An expectation value from energy bounds for a hindered plane rotor

(a) A plane rotor has H = −d²/dθ² + V with V = −4 cos θ − (1/2) cos 2θ, on 2π-periodic functions and in units of its rotational constant. E₀ is its lowest energy. Enclose ⟨cos²θ⟩₀, the average in the eigenstate of energy E₀.
(b) As in (a), with V = −4 cos θ − 2 cos 2θ.
(c) As in (a), with V = −4 cos θ − 4 cos 2θ.

Bounds are rounded outwards (lower ones down, upper ones up). Gaps and percentages come from the rounded numbers as printed.

(a) The ground state has no node, so work among states even in θ. With c = cos θ ∈ [−1, 1], V = −c² − 4c + 1/2.

If H + λO ≥ e, then E₀ + λ⟨O⟩₀ ≥ e. With an upper bound on E₀, each sign of λ bounds ⟨O⟩₀ from one side. Here O = c². Take ψ = 1 + 3c + 2c², so that ψ′ = (−4c − 3) sin θ. Averaging over the normalized measure, ⟨cⁿ⁺²⟩/⟨cⁿ⟩ = (n + 1)/(n + 2) and odd moments vanish, so ⟨c²⟩ = 1/2, ⟨c⁴⟩ = 3/8 and ⟨c⁶⟩ = 5/16. Then
  norm = ⟨4c⁴ + 12c³ + 13c² + 6c + 1⟩ = 3/2 + 13/2 + 1 = 9
  kinetic = ⟨−16c⁴ − 24c³ + 7c² + 24c + 9⟩ = −6 + 7/2 + 9 = 13/2
  potential = ⟨−4c⁶ − 28c⁵ − 59c⁴ − 52c³ − 37c²/2 − c + 1/2⟩ = −5/4 − 177/8 − 37/4 + 1/2 = −257/8
and E₀ ≤ (13/2 − 257/8)/9 = −205/72 < −2.847.

For real W(θ), integrating ‖ψ′ + Wψ‖² by parts gives H = A†A + U, with A = d/dθ + W and U = V + W′ − W². As A†A ≥ 0, H ≥ inf U, and a number lies under U if the difference can be written with no negative term.

With λ = 2, V becomes c² − 4c + 1/2. For W = (22/15 − 13c/30) sin θ,
  W′ = −13c²/15 + 22c/15 + 13/30 and W² = −169c⁴/900 + 286c³/225 − 589c²/300 − 286c/225 + 484/225
  U = 169c⁴/900 − 286c³/225 + 629c²/300 − 284c/225 − 274/225
  U + 59/40 = (c − 1/2)²[(1 − c)(403/450 − 169c/900) + 1/48] + (1/20)(c − 3/4)² ≥ 0
so H + 2O ≥ −59/40 = −1.475. Hence ⟨O⟩₀ ≥ (−59/40 + 205/72)/2 = 247/360 > 0.686.

With λ = −2, V becomes −3c² − 4c + 1/2. For W = (41/20) sin θ,
  W′ = 41c/20 and W² = 1681/400 − 1681c²/400
  U = 481c²/400 − 39c/20 − 1481/400
  U + 9/2 = 481c²/400 − 39c/20 + 319/400 = (481/400)(c − 30/37)² + 103/14800 ≥ 0
so H − 2O ≥ −9/2 = −4.5. Hence ⟨O⟩₀ ≤ (−9/2 + 205/72)/(−2) = 119/144 < 0.827.

So 0.686 ≤ ⟨cos²θ⟩₀ ≤ 0.827, a gap of 54% of the observable's standard deviation (0.263). Numerically (uncertified) ⟨cos²θ⟩₀ ≈ 0.7565. On the same scale the lower bound misses it by 27%, and the upper by 27%.

(b) With c = cos θ ∈ [−1, 1], V = −4c² − 4c + 2.

Take ψ = 1 + 5c + 5c², so that ψ′ = (−10c − 5) sin θ. Averaging over the normalized measure, ⟨cⁿ⁺²⟩/⟨cⁿ⟩ = (n + 1)/(n + 2) and odd moments vanish, so ⟨c²⟩ = 1/2, ⟨c⁴⟩ = 3/8 and ⟨c⁶⟩ = 5/16. Then
  norm = ⟨25c⁴ + 50c³ + 35c² + 10c + 1⟩ = 75/8 + 35/2 + 1 = 223/8
  kinetic = ⟨−100c⁴ − 100c³ + 75c² + 100c + 25⟩ = −75/2 + 75/2 + 25 = 25
  potential = ⟨−100c⁶ − 300c⁵ − 290c⁴ − 80c³ + 26c² + 16c + 2⟩ = −125/4 − 435/4 + 13 + 2 = −125
and E₀ ≤ (25 − 125)/(223/8) = −800/223 < −3.58. That decimal is used below.

With λ = 4, V becomes 2 − 4c. For W = (33/20 − 13c/40) sin θ,
  W′ = −13c²/20 + 33c/20 + 13/40 and W² = −169c⁴/1600 + 429c³/400 − 4187c²/1600 − 429c/400 + 1089/400
  U = 169c⁴/1600 − 429c³/400 + 3147c²/1600 − 511c/400 − 159/400
  U + 27/40 = (1 − c)[(c − 2/3)²(6959/30000 − 169c/1600) + (23763/40000)(c − 434/801)²] ≥ 0
so H + 4O ≥ −27/40 = −0.675. Hence ⟨O⟩₀ ≥ (−27/40 + 3.58)/4 = 581/800 > 0.726.

With λ = −4, V becomes −8c² − 4c + 2. For W = (44/15) sin θ,
  W′ = 44c/15 and W² = 1936/225 − 1936c²/225
  U = 136c²/225 − 16c/15 − 1486/225
  U + 1769/250 = 136c²/225 − 16c/15 + 1061/2250 = (136/225)(c − 15/17)² + 37/38250 ≥ 0
so H − 4O ≥ −1769/250 = −7.076. Hence ⟨O⟩₀ ≤ (−1769/250 + 3.58)/(−4) = 437/500 = 0.874.

So 0.726 ≤ ⟨cos²θ⟩₀ ≤ 0.874, a gap of 66% of the observable's standard deviation (0.224). Numerically (uncertified) ⟨cos²θ⟩₀ ≈ 0.8079. On the same scale the lower bound misses it by 37%, and the upper by 30%.

(c) With c = cos θ ∈ [−1, 1], V = −8c² − 4c + 4.

Take ψ = 1 + 9c + 10c², so that ψ′ = (−20c − 9) sin θ. Averaging over the normalized measure, ⟨cⁿ⁺²⟩/⟨cⁿ⟩ = (n + 1)/(n + 2) and odd moments vanish, so ⟨c²⟩ = 1/2, ⟨c⁴⟩ = 3/8 and ⟨c⁶⟩ = 5/16. Then
  norm = ⟨100c⁴ + 180c³ + 101c² + 18c + 1⟩ = 75/2 + 101/2 + 1 = 89
  kinetic = ⟨−400c⁴ − 360c³ + 319c² + 360c + 81⟩ = −150 + 319/2 + 81 = 181/2
  potential = ⟨−800c⁶ − 1840c⁵ − 1128c⁴ + 172c³ + 324c² + 68c + 4⟩ = −250 − 423 + 162 + 4 = −507
and E₀ ≤ (181/2 − 507)/89 = −833/178 < −4.67. That decimal is used below.

With λ = 6, V becomes −2c² − 4c + 4. For W = (2 − 7c/40) sin θ,
  W′ = −7c²/20 + 2c + 7/40 and W² = −49c⁴/1600 + 7c³/10 − 6351c²/1600 − 7c/10 + 4
  U = 49c⁴/1600 − 7c³/10 + 2591c²/1600 − 13c/10 + 7/40
  U + 7/40 = (1 − c)[(c − 2/3)²(40619/264000 − 49c/1600) + (10443/22000)(c − 409/531)²] ≥ 0
so H + 6O ≥ −7/40 = −0.175. Hence ⟨O⟩₀ ≥ (−7/40 + 4.67)/6 = 899/1200 > 0.749.

With λ = −13, V becomes −21c² − 4c + 4. For W = (13c/3) sin θ,
  W′ = 26c²/3 − 13/3 and W² = 169c²/9 − 169c⁴/9
  U = 169c⁴/9 − 280c²/9 − 4c − 1/3
  U + 17 = 169c⁴/9 − 280c²/9 − 4c + 50/3 = (169/9)(c² − 7/8)² + (7/4)(c − 8/7)² + 17/4032 ≥ 0
so H − 13O ≥ −17. Hence ⟨O⟩₀ ≤ (−17 + 4.67)/(−13) = 1233/1300 < 0.949.

So 0.749 ≤ ⟨cos²θ⟩₀ ≤ 0.949, a gap of 106% of the observable's standard deviation (0.189). Numerically (uncertified) ⟨cos²θ⟩₀ ≈ 0.8457. On the same scale the lower bound misses it by 51%, and the upper by 55%.